4-state Potts chain, with J₁, J₂ and J₃

Each site of an infinite chain has a colour s, which is a, b, c or d. The energy is the sum over i of w = J₁δ(sᵢ₋₁, sᵢ) + J₂δ(sᵢ₋₂, sᵢ) + J₃δ(sᵢ₋₃, sᵢ). Bound the least energy per site, E₀, over all sequences, for (J₁, J₂, J₃) = (4, −3, −1), (2, −1, −1) and (−2, 7, 5).

The colours are equivalent, so after each step they are renamed in order of first appearance in the state. A sequence is a walk v → v′ on 5 states, the last three symbols, and w(x) is the cost of appending x. For any function u, u(v′) − u(v) telescopes, so E₀ ≥ min [w + u(v′) − u(v)] over all steps. Any cycle's mean cost is an upper bound, and the best u reaches the minimum mean cycle.

For (4, −3, −1), no step is cheaper than appending a to aab, so E₀ ≥ −3 − 1 = −4. Let fₖ(v) = min [w + fₖ₋₁(v′)], with f₀ = 0, be the least cost of k steps from v.

v | w(a) | w(b) | w(c) | w(d) | f₁ | f₂ | f₃ | f₄
aaa | 0 | 0 | 0 | 0 | 0 | −4 | −7 | −10
aab | −4 | 4 | 0 | 0 | −4 | −7 | −10 | −13
aba | 3 | −3 | 0 | 0 | −3 | −6 | −9 | −12
abb | −1 | 1 | 0 | 0 | −1 | −5 | −8 | −11
abc | −1 | −3 | 4 | 0 | −3 | −6 | −9 | −12

Cutting the walk into free pieces of k steps gives E₀ ≥ min fₖ/k = −4, −7/2, −10/3, −13/4. Karp's algorithm finds the cycle (ab), which gives E₀ ≤ −3, leaving gaps of 20%, 10%, 6.7%, 5.0%. Gaps are relative to the full range of the energy per site, from the minimum to the maximum mean cycle, 5. Take u = min [fₖ + 3k] over k = 0 to 4. Then no excess Δ = w + u(v′) − u(v) + 3 is negative:

v | u | Δ(a) | Δ(b) | Δ(c) | Δ(d)
aaa | 0 | 3 | 2 | 2 | 2
aab | −1 | 0 | 8 | 4 | 4
aba | 0 | 6 | 0 | 3 | 3
abb | 0 | 1 | 4 | 2 | 2
abc | 0 | 2 | 0 | 7 | 3

Δ vanishes along aba → aba, which repeats (ab), so E₀ = J₂ = −3. No other cycle ties. Now vary J₃ alone. As E₀ is concave, certificates at the crossings and limits (not shown) prove the whole table.

a ground state | E₀ | range
(abc) | J₃ | J₃ ≤ −3
(ab) | −3 | J₃ ≥ −3

For (2, −1, −1), no step is cheaper than appending a to aab, so E₀ ≥ −1 − 1 = −2.

v | w(a) | w(b) | w(c) | w(d) | f₁ | f₂ | f₃ | f₄
aaa | 0 | 0 | 0 | 0 | 0 | −2 | −3 | −4
aab | −2 | 2 | 0 | 0 | −2 | −3 | −4 | −5
aba | 1 | −1 | 0 | 0 | −1 | −2 | −3 | −4
abb | −1 | 1 | 0 | 0 | −1 | −3 | −4 | −5
abc | −1 | −1 | 2 | 0 | −1 | −2 | −3 | −4

So E₀ ≥ min fₖ/k = −2, −3/2, −4/3, −5/4. Karp's algorithm finds the cycle (abc), which gives E₀ ≤ −1, leaving gaps of 50%, 25%, 17%, 13%. Gaps are relative to the full range, 2. Take u = min [fₖ + k] over k = 0 to 4. Then no excess Δ = w + u(v′) − u(v) + 1 is negative:

v | u | Δ(a) | Δ(b) | Δ(c) | Δ(d)
aaa | 0 | 1 | 0 | 0 | 0
aab | −1 | 0 | 3 | 2 | 2
aba | 0 | 1 | 0 | 1 | 1
abb | −1 | 0 | 3 | 1 | 1
abc | 0 | 0 | 0 | 2 | 1

Δ vanishes along abc → abc, which repeats (abc), so E₀ = J₃ = −1. The only other such cycle, (ab), shares no state with it, so there is no residual entropy. Now vary J₂ alone.

a ground state | E₀ | range
(ab) | J₂ | J₂ ≤ −1
(abc) | −1 | J₂ ≥ −1

For (−2, 7, 5), no step is cheaper than appending b to aab, so E₀ ≥ −2.

v | w(a) | w(b) | w(c) | w(d) | f₁ | f₂ | f₃ | f₄
aaa | 10 | 0 | 0 | 0 | 0 | −2 | −2 | −4
aab | 12 | −2 | 0 | 0 | −2 | −2 | −4 | −4
aba | 3 | 7 | 0 | 0 | 0 | −2 | −2 | −4
abb | 5 | 5 | 0 | 0 | 0 | −2 | −2 | −4
abc | 5 | 7 | −2 | 0 | −2 | −2 | −4 | −4

So E₀ ≥ min fₖ/k = −2, −1, −4/3, −1. Karp's algorithm finds the cycle (aabbcc), which gives E₀ ≤ −1, leaving gaps of 9.1%, 0, 3.0%, 0. Gaps are relative to the full range, 11. Take u = min [fₖ + k] over k = 0 to 4. Then no excess Δ = w + u(v′) − u(v) + 1 is negative:

v | u | Δ(a) | Δ(b) | Δ(c) | Δ(d)
aaa | 0 | 11 | 0 | 0 | 0
aab | −1 | 14 | 0 | 1 | 1
aba | 0 | 4 | 8 | 0 | 0
abb | 0 | 5 | 6 | 0 | 0
abc | −1 | 6 | 9 | 0 | 1

Δ vanishes along aab → abb → aab, which repeats (aabbcc), so E₀ = J₁/2 = −1. In all, 3 steps on 2 states lie on such cycles. The largest eigenvalue of their adjacency matrix is the root 1.4142 of x² − 2, whose logarithm, 0.347, is the residual entropy per site. Now vary J₂ alone.

a ground state | E₀ | range
(ab) | J₂ | J₂ ≤ −2
(aaabbb) | (J₂ − 4)/3 | −2 ≤ J₂ ≤ 1
(aabbcc) | −1 | J₂ ≥ 1